Pair creation of bosons on a graph of five sites and five bonds

The a are boson annihilation operators. Enclose the lowest eigenvalue E₀ of
  (a) H = 4a₁†a₁ + 4a₂†a₂ + 4a₃†a₃ + 4a₄†a₄ + 4a₅†a₅ + (a₁a₂ + a₁a₃ + a₂a₃ + a₃a₄ + a₄a₅ + h.c.)
  (b) H = 16a₁†a₁ + 16a₂†a₂ + 16a₃†a₃ + 16a₄†a₄ + 16a₅†a₅ + (3a₁a₂ + 3a₁a₃ + 3a₂a₃ + 2a₃a₄ + 2a₄a₅ + h.c.)
  (c) H = 10a₁†a₁ + 10a₂†a₂ + 10a₃†a₃ + 9a₄†a₄ + 10a₅†a₅ + (4a₁a₂ + 2a₁a₃ + 2a₂a₃ + 4a₃a₄ + 2a₄a₅ + h.c.)

Bounds are rounded outwards (lower ones down, upper ones up). Percentages come from the rounded numbers as printed.

(a) Write |A|² for A†A, and share each pair term between the squares of its two sites:
  |6a₁ + a₂† + a₃†|² = 2 + 36a₁†a₁ + a₂†a₂ + a₃†a₃ + (6a₁a₂ + 6a₁a₃ + a₃†a₂ + h.c.)
  |a₁† + 6a₂ + a₃†|² = 2 + a₁†a₁ + 36a₂†a₂ + a₃†a₃ + (6a₁a₂ + a₃†a₁ + 6a₂a₃ + h.c.)
  |a₁† + a₂† + 6a₃ + a₄†|² = 3 + a₁†a₁ + a₂†a₂ + 36a₃†a₃ + a₄†a₄ + (a₂†a₁ + 6a₁a₃ + a₄†a₁ + 6a₂a₃ + a₄†a₂ + 6a₃a₄ + h.c.)
  |a₃† + 6a₄ + a₅†|² = 2 + a₃†a₃ + 36a₄†a₄ + a₅†a₅ + (6a₃a₄ + a₅†a₃ + 6a₄a₅ + h.c.)
  |a₄† + 6a₅|² = 1 + a₄†a₄ + 36a₅†a₅ + (6a₄a₅ + h.c.)
Subtracting these from H with weights 1/12, 1/12, 1/12, 1/12, 1/12 leaves R, where
  12R = −10 + 10a₁†a₁ + 10a₂†a₂ + 9a₃†a₃ + 10a₄†a₄ + 11a₅†a₅ − (a₂†a₁ + a₃†a₁ + a₄†a₁ + a₃†a₂ + a₄†a₂ + a₅†a₃ + h.c.).
Its quadratic part is diagonally dominant, hence nonnegative, so E₀ ≥ −5/6 ≥ −0.8334.

For an upper bound, take (8 − a₁†a₂† − a₁†a₃† − a₂†a₃† − a₃†a₄† − a₄†a₅†)|0⟩. With amplitudes v₀ and vᵢⱼ, pair couplings g and frequencies ω, the energy is 2v₀Σ gᵢⱼvᵢⱼ + Σ (ωᵢ + ωⱼ)vᵢⱼ² over the squared norm. So ⟨H⟩ = [16·(−5) + 8 + 8 + 8 + 8 + 8]/69 = −40/69 ≤ −0.5797.

Hence −0.8334 ≤ E₀ ≤ −0.5797, a gap of 44% of the trial energy's depth below the vacuum (at 0). Numerically (uncertified) E₀ ≈ −0.6635, so the lower bound has 67% of the slack.

(b) Take
  |10a₁ + a₂† + a₃†|² = 2 + 100a₁†a₁ + a₂†a₂ + a₃†a₃ + (10a₁a₂ + 10a₁a₃ + a₃†a₂ + h.c.)
  |a₁† + 10a₂ + a₃†|² = 2 + a₁†a₁ + 100a₂†a₂ + a₃†a₃ + (10a₁a₂ + a₃†a₁ + 10a₂a₃ + h.c.)
  |3a₁† + 3a₂† + 30a₃ + 2a₄†|² = 22 + 9a₁†a₁ + 9a₂†a₂ + 900a₃†a₃ + 4a₄†a₄ + (9a₂†a₁ + 90a₁a₃ + 6a₄†a₁ + 90a₂a₃ + 6a₄†a₂ + 60a₃a₄ + h.c.)
  |a₃† + 15a₄ + a₅†|² = 2 + a₃†a₃ + 225a₄†a₄ + a₅†a₅ + (15a₃a₄ + a₅†a₃ + 15a₄a₅ + h.c.)
  |a₄† + 15a₅|² = 1 + a₄†a₄ + 225a₅†a₅ + (15a₄a₅ + h.c.)
Subtracting these from H with weights 3/20, 3/20, 1/60, 1/15, 1/15 leaves R, where
  60R = −70 + 42a₁†a₁ + 42a₂†a₂ + 38a₃†a₃ + 52a₄†a₄ + 56a₅†a₅ − (9a₂†a₁ + 9a₃†a₁ + 6a₄†a₁ + 9a₃†a₂ + 6a₄†a₂ + 4a₅†a₃ + h.c.).
Its quadratic part is diagonally dominant, hence nonnegative, so E₀ ≥ −7/6 ≥ −1.1667.

For an upper bound, take (12 − a₁†a₂† − a₁†a₃† − a₂†a₃† − a₃†a₄† − a₄†a₅†)|0⟩. So ⟨H⟩ = [24·(−13) + 32 + 32 + 32 + 32 + 32]/149 = −152/149 ≤ −1.0201.

Hence −1.1667 ≤ E₀ ≤ −1.0201, a gap of 14% of the trial energy's depth below the vacuum (at 0). Numerically E₀ ≈ −1.1245, so the upper bound has 71% of the slack.

(c) Take
  |8a₁ + 2a₂† + a₃†|² = 5 + 64a₁†a₁ + 4a₂†a₂ + a₃†a₃ + (16a₁a₂ + 8a₁a₃ + 2a₃†a₂ + h.c.)
  |2a₁† + 8a₂ + a₃†|² = 5 + 4a₁†a₁ + 64a₂†a₂ + a₃†a₃ + (16a₁a₂ + 2a₃†a₁ + 8a₂a₃ + h.c.)
  |a₁† + a₂† + 9a₃ + 2a₄†|² = 6 + a₁†a₁ + a₂†a₂ + 81a₃†a₃ + 4a₄†a₄ + (a₂†a₁ + 9a₁a₃ + 2a₄†a₁ + 9a₂a₃ + 2a₄†a₂ + 18a₃a₄ + h.c.)
  |2a₃† + 8a₄ + a₅†|² = 5 + 4a₃†a₃ + 64a₄†a₄ + a₅†a₅ + (16a₃a₄ + 2a₅†a₃ + 8a₄a₅ + h.c.)
  |a₄† + 9a₅|² = 1 + a₄†a₄ + 81a₅†a₅ + (9a₄a₅ + h.c.)
Subtracting these from H with weights 1/8, 1/8, 1/9, 1/8, 1/9 leaves R, where
  72R = −191 + 100a₁†a₁ + 100a₂†a₂ + 18a₃†a₃ + 32a₄†a₄ + 63a₅†a₅ − (8a₂†a₁ + 18a₃†a₁ + 16a₄†a₁ + 18a₃†a₂ + 16a₄†a₂ + 18a₅†a₃ + h.c.).
The quadratic part of 72R is (9/7)|−2a₃ + 7a₅|² + 8|−a₁ − a₂ + 2a₄|² + (18/35)|−7a₁ − 7a₂ + 5a₃|² + (2/835)|167a₁ − 103a₂|² + (6912/167)|a₂|², so E₀ ≥ −191/72 ≥ −2.6528.

For an upper bound, take (11 − 2a₁†a₂† − a₁†a₃† − a₂†a₃† − 2a₃†a₄† − a₄†a₅†)|0⟩. So ⟨H⟩ = [22·(−22) + 20·4 + 20 + 20 + 19·4 + 19]/132 = −269/132 ≤ −2.0378.

Hence −2.6528 ≤ E₀ ≤ −2.0378, a gap of 30% of the trial energy's depth below the vacuum (at 0). Numerically E₀ ≈ −2.4545, so the upper bound has 68% of the slack.